Raising a 2-RDM bound without knowing the answer: 12 electrons in 8 orbitals of glyoxylic acid with its O5–H7 bond stretched to 1.10 Å

Glyoxylic acid (C₂H₂O₃, SMILES O=CC(=O)O, with its heavy atoms numbered from the left), with its O5–H7 bond stretched from 0.97 to 1.10 Å. It lies in the xy plane. Bond lengths in Å: C3–O4 1.20. We keep 12 electrons in 8 localized RHF/6-31G* orbitals, and freeze the other 26. Filled in the mean field: 1 = sp(O5), 2 = sp(O4), 3 = σ(O5–H7), 4 = pz(O5), 5 = πz(C3–O4), 6 = p(O4). Empty: 7 = σ*(O5–H7), 8 = πz*(C3–O4).

H = Σ h_pq E_pq + ½ Σ (pq|rs)(E_pq E_rs − δ_qr E_ps), where E_pq = a_p†a_q + b_p†b_q, and a and b annihilate up and down electrons. Our bounds are for this finite model, defined by these rounded integrals, with h_pq = h_qp, (pq|rs) = (qp|rs) = (rs|pq) and all others zero. Repulsion integrals under 8 were replaced by their mean field. All energies are in millihartree.
h11 = −5428, h22 = −5421, h33 = −5418, h44 = −5242, h55 = −4973, h66 = −5169, h77 = −4098, h88 = −4426, h12 = −7, h13 = −242, h16 = −14, h17 = −44, h23 = 5, h26 = 44, h27 = −55, h36 = 21, h37 = −768, h45 = 53, h48 = 234, h58 = 412, h67 = 58
(11|11) = 893, (11|22) = 191, (11|33) = 587, (11|44) = 683, (11|55) = 235, (11|66) = 219, (11|77) = 510, (11|88) = 334, (22|22) = 878, (22|33) = 213, (22|44) = 221, (22|55) = 601, (22|66) = 699, (22|77) = 204, (22|88) = 454, (33|33) = 791, (33|44) = 607, (33|55) = 249, (33|66) = 244, (33|77) = 668, (33|88) = 321, (44|44) = 716, (44|55) = 273, (44|66) = 253, (44|77) = 508, (44|88) = 377, (55|55) = 608, (55|66) = 597, (55|77) = 230, (55|88) = 508, (66|66) = 737, (66|77) = 229, (66|88) = 467, (77|77) = 656, (77|88) = 284, (88|88) = 548
(13|13) = 37, (14|14) = 81, (17|17) = 36, (18|18) = 12, (25|25) = 68, (26|26) = 98, (28|28) = 43, (34|34) = 48, (37|37) = 179, (45|45) = 8, (47|47) = 20, (48|48) = 56, (56|56) = 28, (58|58) = 138, (68|68) = 12
(11|13) = 26, (11|16) = −15, (11|17) = −13, (11|37) = 176, (11|48) = −126, (11|58) = 50, (22|13) = −8, (22|27) = 17, (22|45) = −35, (22|48) = 53, (22|58) = −190, (22|67) = −23, (33|13) = 41, (33|17) = 44, (33|26) = −14, (33|37) = 97, (33|48) = −100, (33|58) = 37, (33|67) = 15, (44|13) = 21, (44|26) = −8, (44|37) = 163, (44|48) = −114, (44|58) = 56, (44|67) = 8, (55|13) = −10, (55|27) = 8, (55|37) = 16, (55|45) = −15, (55|48) = 59, (55|58) = −99, (55|67) = −17, (66|13) = −9, (66|27) = 11, (66|37) = 9, (66|45) = −25, (66|48) = 50, (66|58) = −142, (66|67) = −23, (77|13) = 22, (77|17) = 38, (77|26) = −14, (77|48) = −78, (77|58) = 27, (77|67) = 14, (88|13) = −8, (88|17) = −9, (88|37) = 50, (88|45) = 10, (88|48) = 46, (88|58) = 21, (88|67) = −10
(13|17) = 31, (13|37) = 19, (13|48) = −14, (14|18) = −29, (14|34) = 31, (14|38) = −12, (14|47) = 13, (18|34) = −13, (24|25) = −10, (24|28) = 9, (25|28) = −52, (34|38) = −16, (34|47) = 25, (34|78) = −10, (37|48) = −43, (37|58) = 16, (38|47) = −9, (45|58) = 30, (56|68) = −15, (58|67) = 8

We want a good lower bound on the energy E of the lowest singlet, and will compare with a trial state only at the end. The variational 2-RDM (two-electron reduced density matrix) lower bound, or bootstrap, is a semidefinite program. Its unknowns are the one- and two-body moments (expectation values), and it minimizes ⟨H⟩ under conditions that the true state meets. The moments that it finds, the minimizer, need not be those of any state. They can be taken real, and averaged over spin rotations and the changes of orbitals' signs that leave H unchanged. We start with the sum rules ⟨N⟩ = 12, ⟨E_pq N⟩ = 12⟨E_pq⟩ and ⟨S²⟩ = 0, and with ⟨O†O⟩ ≥ 0 for every O that removes two electrons (the P condition), adds two (Q) or moves one (G). At each step we try further conditions, going on to larger ones, up to a limit, if none gains much. We shortlist them by their results, and from that list keep the cheapest that gains at least three quarters as much as the best.

For orbital 1, say, α1 = a1†a1, β1 = b1†b1, α1′ = 1 − α1, n1 = E11, m1 = 2 − n1, S1 is its spin, and z1, s1 and d1 project on zero, single and double occupation. Numbers are computed in floating point unless they are called proved. Proved bounds are rounded outwards. Unproved energies and gains can be off by 1 in their last digit, as we round them so that they add up. Working uses the printed numbers, an expectation value given without working uses the unrounded moments, and a 0 may be a small number rounded.

Step 1. P, Q and G give −35976.051. We show a few of the moments, rounded, in units of 10⁻⁴.
moment | meaning | minimizer
n8 | electrons in πz*(C3–O4) | 501
m5 | holes in πz(C3–O4) | 434
n7 | electrons in σ*(O5–H7) | 326
m5n8 | holes in πz(C3–O4) times electrons in πz*(C3–O4) | 847
m3n7 | holes in σ(O5–H7) times electrons in σ*(O5–H7) | 526
n7n8 | electrons in σ*(O5–H7) times electrons in πz*(C3–O4) | 219
S7·S8 | spin correlation of σ*(O5–H7) and πz*(C3–O4) | −23
S3·S7 | spin correlation of σ(O5–H7) and σ*(O5–H7) | −21
S3·S8 | spin correlation of σ(O5–H7) and πz*(C3–O4) | 18
E85² | a pair from πz(C3–O4) to πz*(C3–O4) | −2791
E73² | a pair from σ(O5–H7) to σ*(O5–H7) | −2155
E84² | a pair from pz(O5) to πz*(C3–O4) | −946

Erdahl's T1 condition is ⟨O†O + OO†⟩ ≥ 0 for any sum O of products of three annihilators. The three-body terms cancel. T2 is like T1, but for products of a creator followed by two annihilators. The negative eigenvalues of the whole T1 matrix, over spin orbitals, add up to −125 in those units, with most weight on products of the orbitals 588 (15%), 488 (14%), 477 (12%) and 347 (7%). Those of T2 add up to −1670, led by 8†58 (4%), 5†48 (4%), 4†58 (3%) and 8†37 (3%).

To find the numbered tests, we scan thousands of simple inequalities at the minimizer, and pick a few that it breaks, favouring short ones with a large estimated gain.

(1) An odd number of electrons in sp(O5), σ(O5–H7), σ*(O5–H7) and πz*(C3–O4) leaves a net spin. With Y = m1 + m3 − n7 + n8 − 1 and T = S1 + S3 + S7 + S8, Y + 2Tz is odd, so its square is at least 1, and averaging over rotations gives 3Y² + 4T² ≥ 3.
⟨Y²⟩ = ⟨1 − m1 − m3 + 3 n7 − n8 + 2 z1 + 2 z3 + 2 d7 + 2 d8 + 2 m1m3 − 2 m1n7 + 2 m1n8 − 2 m3n7 + 2 m3n8 − 2 n7n8⟩ = 10000 − 19 − 277 + 3(326) − 501 + 2(5) + 2(119) + 2(135) + 2(227) + 2(7) − 2(36) + 2(23) − 2(526) + 2(133) − 2(219) = 9917
⟨T²⟩ = ⟨¾ s1 + ¾ s3 + ¾ s7 + ¾ s8 + 2 S1·S3 + 2 S1·S7 + 2 S1·S8 + 2 S3·S7 + 2 S3·S8 + 2 S7·S8⟩ = ¾(9) + ¾(39) + ¾(56) + ¾(47) + 2(−5) + 2(−2) + 2(1) + 2(−21) + 2(18) + 2(−23) ≈ 49
⟨3Y² + 4T² − 3⟩ = 3(9917) + 4(49) − 30000 = −53, which is impossible.

(2) The spin of pz(O5) can't pair fully with σ(O5–H7) and πz*(C3–O4) at once. They have spin j ≤ 1, and its product with a spin ½ is at least −(j + 1)/2. So S4·(S3 + S8) ≥ −s4.
⟨s4 + S3·S4 + S4·S8⟩ = 19 + (−13) + (−15) = −9, which is impossible.

(3) The spin of σ*(O5–H7) can couple to pz(O5) only while that holds one electron, and S4·S7 is −¾ in a singlet and ¼ in a triplet. So S4·S7 ≤ ¼ s4.
⟨¼ s4 − S4·S7⟩ = ¼(19) − 14 = −9.25, which is impossible.

Braces limit O to some orbitals. Three sets in braces give the orbitals for each of O's three factors. Doublet or quartet limits O to that spin. We can ask that a few orbitals have a positive reduced density matrix, with only the electron numbers and spins that the other orbitals can complete. Its higher moments are new unknowns, shared with any other condition on those orbitals.
A condition's cost is its number of Lagrange multipliers: one for an equation or inequality, and r(r + 1)/2 for each spin block with r rows, which makes 6304 for P, Q and G. Its least eigenvalue is that of its matrix at the current minimizer, in the moments' units, with a row for each distinct product of operators. Its gain is the rise in the bound when we add it and solve again. A density matrix has a row for each allowed state. Higher moments are chosen to make the least eigenvalue as large as possible, even where kept conditions share them.
To search for good orbitals for a type of condition, we estimate the gains of many choices, solve with up to three of the most promising, and list the best. Other candidates may just take the orbitals of a numbered test. In all we solve with 14 conditions, and list 11.
condition | cost | least eigenvalue | gain
(2) alone | 1 | – | 0.080
(1) alone | 1 | – | 0.032
(3) alone | 1 | – | 0.124
density matrix of {4,7} | 15 | −4.5 | 0.124
(2) for every choice of orbitals | 168 | – | 0.080
T2 on {3,4}†{3,4}{7,8} | 172 | −14 | 0.180
quartet T2 on {3,4,7,8} | 300 | −8.6 | 0.301
quartet T2 on {1,3,4,7}†{3,7,8}{4,7,8} | 300 | −7.7 | 0.277
density matrices of all pairs | 420 | −4.5 | 0.144
density matrix of {1,3,7,8} | 507 | −1.7 | 0.394
T1 on {2,4,5,6,8} | 875 | −11 | 0.264
We keep quartet T2 on {3,4,7,8}, and the bound rises to −35975.750.

Step 2. The unit is now 10⁻⁵. From here on we mostly pick moments that have changed a lot, or that a test below depends on.
moment | meaning | last minimizer | minimizer
m3n7 | holes in σ(O5–H7) times electrons in σ*(O5–H7) | 5258 | 5292
S3·S5 | spin correlation of σ(O5–H7) and πz(C3–O4) | −55 | 11
S3·S8 | spin correlation of σ(O5–H7) and πz*(C3–O4) | 179 | 81
E31 | an electron from sp(O5) to σ(O5–H7) | 555 | 602
E54n8 | an electron from pz(O5) to πz(C3–O4), times electrons in πz*(C3–O4) | 722 | 846

The negative eigenvalues of T1 add up to −1129, led by 488 (16%), 588 (16%), 477 (10%) and 458 (8%). Those of T2 add up to −13848, led by 5†48 (5%), 8†58 (4%), 4†58 (4%) and 5†58 (3%).

(4) This tests the amplitude for moving a pair from pz(O5) to πz(C3–O4) with the T2 operators u = b4†a5a8, v = b5†a5a8 and w = b5†a4a8, writing (u,v) for ⟨u†v + vu†⟩.
(u,u) = ⟨β4′α5α8 + β4α5′α8′⟩ = ⟨½ m5 − ¼ m4m5 + ¼ m4n8 − ¼ m5n8 + ⅓ S4·S5 + ⅓ S4·S8 + ⅓ S5·S8⟩ = ½(4359) − ¼(439) + ¼(1282) − ¼(8514) + ⅓(−12) + ⅓(−166) + ⅓(−152) ≈ 152
(v,v) = ⟨α5β5′α8 + α5′β5α8′⟩ = ⟨½ m5 − z5 + ⅔ S5·S8⟩ = ½(4359) − 2015 + ⅔(−152) ≈ 63
(w,w) = ⟨α4β5′α8 + α4′β5α8′⟩ = ⟨½ m4 − ¼ m4m5 − ¼ m4n8 + ¼ m5n8 + ⅓ S4·S5 + ⅓ S4·S8 + ⅓ S5·S8⟩ = ½(752) − ¼(439) − ¼(1282) + ¼(8514) + ⅓(−12) + ⅓(−166) + ⅓(−152) ≈ 1964
(u,v) = ⟨b5†b4α5′ − b5†b4α8⟩ = ⟨½ m5E54 − ⅓ E54n8 − ⅙ E84E58⟩ = ½(276) − ⅓(846) − ⅙(−436) ≈ −71
(u,w) = ⟨−a5†b5†b4a4⟩ = ⟨−½ E54²⟩ = −½(1211) = −605.5
(v,w) = ⟨−a5†a4 + a5†a4β5′ + a5†a4α8⟩ = ⟨−½ E54 + ½ m5E54 + ⅙ E54n8 − ⅙ E84E58⟩ = −½(428) + ½(276) + ⅙(846) − ⅙(−436) ≈ 138
For O = 8u + 3v + 2w, (O,O) = 64(152) + 9(63) + 4(1964) + 48(−71) + 32(−605.5) + 12(138) = −2977, which is impossible.

(5) An odd number of electrons in σ(O5–H7) and σ*(O5–H7) leaves a net spin. With Y = m3 − n7 + 1 and T = 2 S1 + S3 + S7, Y + 2Tz is odd, so 3Y² + 4T² ≥ 3.
⟨Y²⟩ = ⟨1 + 3 m3 − n7 + 2 z3 + 2 d7 − 2 m3n7⟩ = 100000 + 3(2789) − 3300 + 2(1192) + 2(1349) − 2(5292) = 99565
⟨T²⟩ = ⟨3 s1 + ¾ s3 + ¾ s7 + 4 S1·S3 + 4 S1·S7 + 2 S3·S7⟩ = 3(106) + ¾(405) + ¾(602) + 4(−61) + 4(−28) + 2(−215) ≈ 287
⟨3Y² + 4T² − 3⟩ = 3(99565) + 4(287) − 300000 = −157, which is impossible.

We solve with 9 conditions, and list 7.
condition | cost | least eigenvalue | gain
(4) alone | 1 | – | 0.028
(5) alone | 1 | – | 0.009
T2 on {4,5,8} | 423 | −113 | 0.095
T1 on {4,8}{3,5,7,8}{3,5,7,8} | 451 | −98 | 0.106
density matrix of {1,3,7,8} | 507 | −14 | 0.271
quartet T2 on {1,3,4,7,8} | 1275 | −46 | 0.300
quartet T2 on {3,4,5,6,8}†{3,5,7,8}{4,5,7,8} | 1275 | −95 | 0.236
We keep the density matrix of {1,3,7,8}, and the bound rises to −35975.479.

Step 3. The unit is now 10⁻⁴.
moment | meaning | last minimizer | minimizer
m5 | holes in πz(C3–O4) | 436 | 435
m4n8 | holes in pz(O5) times electrons in πz*(C3–O4) | 128 | 115
m5n7 | holes in πz(C3–O4) times electrons in σ*(O5–H7) | 163 | 56
n7n8 | electrons in σ*(O5–H7) times electrons in πz*(C3–O4) | 235 | 119
E74² | a pair from pz(O5) to σ*(O5–H7) | −333 | −395

The negative eigenvalues of T2 add up to −975, led by 5†47 (7%), 4†58 (5%), 5†48 (4%) and 4†35 (4%).

(6) This tests the amplitude for moving a pair from pz(O5) to πz(C3–O4) with the T2 operators u = b4†a5a8, v = b5†a4a8, w = b8†a5a8 and x = b3†a5a7.
(u,u) = ⟨β4′α5α8 + β4α5′α8′⟩ = ⟨½ m5 − ¼ m4m5 + ¼ m4n8 − ¼ m5n8 + ⅓ S4·S5 + ⅓ S4·S8 + ⅓ S5·S8⟩ = 15
(v,v) = ⟨α4β5′α8 + α4′β5α8′⟩ = ⟨½ m4 − ¼ m4m5 − ¼ m4n8 + ¼ m5n8 + ⅓ S4·S5 + ⅓ S4·S8 + ⅓ S5·S8⟩ = 200
(w,w) = ⟨α5α8β8′ + α5′α8′β8⟩ = ⟨½ n8 − d8 + ⅔ S5·S8⟩ = 14
(x,x) = ⟨β3′α5α7 + β3α5′α7′⟩ = ⟨½ m5 − ¼ m3m5 + ¼ m3n7 − ¼ m5n7 + ⅓ S3·S5 + ⅓ S3·S7 + ⅓ S5·S7⟩ = 317
(u,v) = ⟨−a5†b5†b4a4⟩ = ⟨−½ E54²⟩ = −59
(u,w) = ⟨b8†b4α5′ − b8†b4α8⟩ = ⟨−½ E84n8 + ⅓ E84m5 − ⅙ E85E54⟩ = 7
(u,x) = ⟨−a8†b3†b4a7⟩ = ⟨−⅓ E34E87 − ⅙ E84E37⟩ = −16
(v,w) = ⟨−a4†b8†b5a5⟩ = ⟨−½ E45E85⟩ = −9
(v,x) = 0
(w,x) = ⟨−a7†b8†b3a8⟩ = ⟨−⅙ E73n8 − ⅓ E83E78⟩ = 0
For O = 15u + 4v − 4w + x, (O,O) = 225(15) + 16(200) + 16(14) + 317 + 120(−59) − 120(7) + 30(−16) − 32(−9) + 8(0) − 8(0) = −996, which is impossible.

We solve with 8 conditions, and list 6.
condition | cost | least eigenvalue | gain
(6) with any coefficients | 10 | −4.3 | 0.040
density matrices of all pairs | 420 | −0.32 | 0.001
quartet T2 on {4,5,8}†{3,5,7,8}{4,5,7,8} | 465 | −9.8 | 0.145
quartet T2 on {1,3,4,7,8} | 1275 | −3.1 | 0.187
quartet T2 on {3,4,5,7,8} | 1275 | −11 | 0.204
T2 on {1,3,4,5,7}†{5,8}{3,4,5} | 1865 | −11 | 0.119
We keep quartet T2 on {3,4,5,7,8}, and the bound rises to −35975.275.

Step 4. The unit is now 10⁻⁵.
moment | meaning | last minimizer | minimizer
m4m5 | holes in pz(O5) times holes in πz(C3–O4) | 354 | 61
S2·S3 | spin correlation of sp(O4) and σ(O5–H7) | 6 | 17
S2·S7 | spin correlation of sp(O4) and σ*(O5–H7) | −3 | −16
S5·S7 | spin correlation of πz(C3–O4) and σ*(O5–H7) | −132 | −21
E82² | a pair from sp(O4) to πz*(C3–O4) | −3767 | −3855

The negative eigenvalues of T1 add up to −511, led by 688 (19%), 588 (18%), 488 (16%) and 477 (15%). Those of T2 add up to −4926, led by 4†68 (6%), 6†47 (3%), 2†34 (3%) and 8†58 (3%).

(7) W = S2·S7 − 2 S2·S3 vanishes unless sp(O4) has an unpaired electron. If only orbital 7 has one too, W ≥ −¾, and if only 3 has, W ≥ −½. If both have, W is −¼ in the quartet and ¼ ± ½√7 in the doublets. So, rounding down, W ≥ −(9/8) s2.
⟨(9/8) s2 + S2·S7 − 2 S2·S3⟩ = (9/8)(2) + (−16) − 2(17) ≈ −48, which is impossible.

We solve with 14 conditions, and list 10.
condition | cost | least eigenvalue | gain
(7) alone | 1 | – | 0.026
density matrix of {2,3,7} | 91 | −2.5 | 0.027
T2 on {1,3,6,7}†{4,5,8}{4,5,8} | 744 | −32 | 0.045
quartet T2 on {1,3,4,7,8} | 1275 | −19 | 0.093
quartet T2 on {2,4,6,8}†{2,4,6,7,8}{3,4,6,7,8} | 1830 | −27 | 0.071
T1 on {1,3,4,5}{3,4,7,8}{1,3,4,5,7} | 2163 | −37 | 0.081
T1 on {1,2,4,5,6,8} | 2695 | −47 | 0.121
T1 on {3,4,8}{1,3,4,5,7}{1,3,4,5,6,7} | 3982 | −43 | 0.097
quartet T2 on {2,4,6,7,8}†{2,4,5,6,7,8}{3,4,5,6,7,8} | 5565 | −38 | 0.145
T2 on {4,6,7}†{3,4,5,6,7}{4,5,6,7,8} | 6288 | −45 | 0.073
We keep T1 on {1,2,4,5,6,8}, and the bound rises to −35975.154.

Step 5.
moment | meaning | last minimizer | minimizer
m2 | holes in sp(O4) | 79 | 76
m5n7 | holes in πz(C3–O4) times electrons in σ*(O5–H7) | 448 | 331
n7n8 | electrons in σ*(O5–H7) times electrons in πz*(C3–O4) | 1116 | 968
S2·S4 | spin correlation of sp(O4) and pz(O5) | −3 | −4
E73E84 | electrons from σ(O5–H7) to σ*(O5–H7) and from pz(O5) to πz*(C3–O4) | 8955 | 9070

The negative eigenvalues of T1 add up to −288, led by 488 (19%), 277 (16%), 477 (15%) and 377 (12%). Those of T2 add up to −5362, led by 4†68 (4%), 3†27 (3%), 5†47 (3%) and 4†48 (2%).

(8) The spin of sp(O4) can't pair fully with pz(O5) and σ*(O5–H7) at once. They have spin j ≤ 1. So S2·(S4 + S7) ≥ −s2.
⟨s2 + S2·S4 + S2·S7⟩ = 2 + (−4) + (−15) = −17, which is impossible.

We solve with 7 conditions, and list 5.
condition | cost | least eigenvalue | gain
(8) alone | 1 | – | 0.016
density matrix of {2,4,7} | 91 | −2.1 | 0.025
density matrices of all pairs | 420 | −8.2 | 0.021
T1 on {1,3,4,7,8} | 875 | −17 | 0.052
quartet T2 on {1,3,4,5,7,8} | 4095 | −22 | 0.147
We keep quartet T2 on {1,3,4,5,7,8}, and the bound rises to −35975.007.

Step 6. The unit is now 10⁻⁴.
moment | meaning | last minimizer | minimizer
S2·S3 | spin correlation of sp(O4) and σ(O5–H7) | 2 | 0
S2·S7 | spin correlation of sp(O4) and σ*(O5–H7) | −2 | 0
S4·S7 | spin correlation of pz(O5) and σ*(O5–H7) | 7 | 5
E74² | a pair from pz(O5) to σ*(O5–H7) | −330 | −341
E34E87 | electrons from pz(O5) to σ(O5–H7) and from σ*(O5–H7) to πz*(C3–O4) | 116 | 111

The negative eigenvalues of T1 add up to −24, led by 488 (22%), 277 (20%), 377 (15%) and 588 (10%). Those of T2 add up to −429, led by 4†68 (5%), 3†27 (3%), 2†34 (3%) and 6†47 (3%).

T2′ extends T2 by letting each of its two squares add its own single annihilators, on any of the same orbitals, to O.
We solve with 7 conditions, and list 6.
condition | cost | least eigenvalue | gain
T1 on {1,3,4,7,8} | 875 | −1.9 | 0.039
T1 on {1,3,4,6,7,8} | 2695 | −2.1 | 0.044
quartet T2 on {2,3,4,5,6,7}†{2,4,5,6,7,8}{3,4,5,6,7,8} | 8001 | −3.4 | 0.047
T2′ on {1,3,4,7,8} | 10455 | −1.2 | 0.160
all of T1 | 15792 | −3.8 | 0.078
T2′ on {2,3,4,5,6,8}†{4,5,7,8}{2,4,5,6,7,8} | 24891 | −9.9 | 0.237
We keep T2′ on {2,3,4,5,6,8}†{4,5,7,8}{2,4,5,6,7,8}, and the bound rises to −35974.770.

Step 7.
moment | meaning | last minimizer | minimizer
m6 | holes in p(O4) | 13 | 5
m4m6 | holes in pz(O5) times holes in p(O4) | 19 | 2
n7n8 | electrons in σ*(O5–H7) times electrons in πz*(C3–O4) | 91 | 62
E73² | a pair from σ(O5–H7) to σ*(O5–H7) | −2131 | −2133
E73E84 | electrons from σ(O5–H7) to σ*(O5–H7) and from pz(O5) to πz*(C3–O4) | 895 | 911

The negative eigenvalues of T1 add up to −5, led by 377 (38%), 677 (30%), 588 (9%) and 488 (7%). Those of T2 add up to −107, led by 3†37 (5%), 3†67 (4%), 4†67 (4%) and 6†37 (4%).

condition | cost | least eigenvalue | gain
density matrices of all pairs | 420 | 0 | 0.000
T2′ on {1,3,4,7,8} | 10455 | −0.19 | 0.016
quartet T2 on {1,3,4,5,6,7,8} | 10878 | −1.0 | 0.044
all of T1 | 15792 | −1.3 | 0.037
The last addition has cut the gain of T2′ on {1,3,4,7,8} from 0.160 to 0.016. We keep quartet T2 on {1,3,4,5,6,7,8}, and the bound rises to −35974.726.

We stop here, as the conditions' gains have become small next to their total so far.

How much is still missing? The bound has risen by 1.325, while the sum of T2's negative eigenvalues, in units of 10⁻⁴, has gone from −1670 to −43. But that sum can't see what T2 itself misses, so a small one doesn't mean a small gap. To know, we need an upper bound.
A configuration lists the number of electrons in each orbital. The upper bound comes from a trial state, here the lowest singlet eigenvector, at −35974.462. Its main configurations, with their weights rounded down, are 22222200 96.0%, 22220202 1.9%, 22022220 1.1%, 22112211 0.22%, 22221201 0.17%, 22202202 0.12%. So the gap was 1.589 and is now 0.264, with 83% of it closed.

These seven additions cost 44641. Leaving out each addition in turn would lose 0.000, 0.026, 0.000, 0.023, 0.000, 0.152 and 0.044. So quartet T2 on {1,3,4,5,7,8}, for one, could now be dropped. For comparison, P, Q and G would leave 1.009 with all of T1 at a cost of 15792, or 0.017 with all of T2′ at a cost of 164856.

For the conditions that we kept, the Lagrange multipliers write H as a constant plus terms with nonnegative expectation values (a sum-of-squares certificate, too long to print). Rounding them and the trial state, checking in exact arithmetic and rounding the result outwards proves −35974.726 ≤ E ≤ −35974.461.
Evaluating the certificate in the trial state shows where the remaining gap is, rounded so as to add up: 0.009 in P, 0.017 in Q, 0.108 in G, 0.007 in the density matrix of {1,3,7,8}, 0.009 in T1 on {1,2,4,5,6,8}, 0.058 in T2′ on {2,3,4,5,6,8}†{4,5,7,8}{2,4,5,6,7,8} and 0.056 in quartet T2 on {1,3,4,5,6,7,8}. The other conditions have under 0.001 each.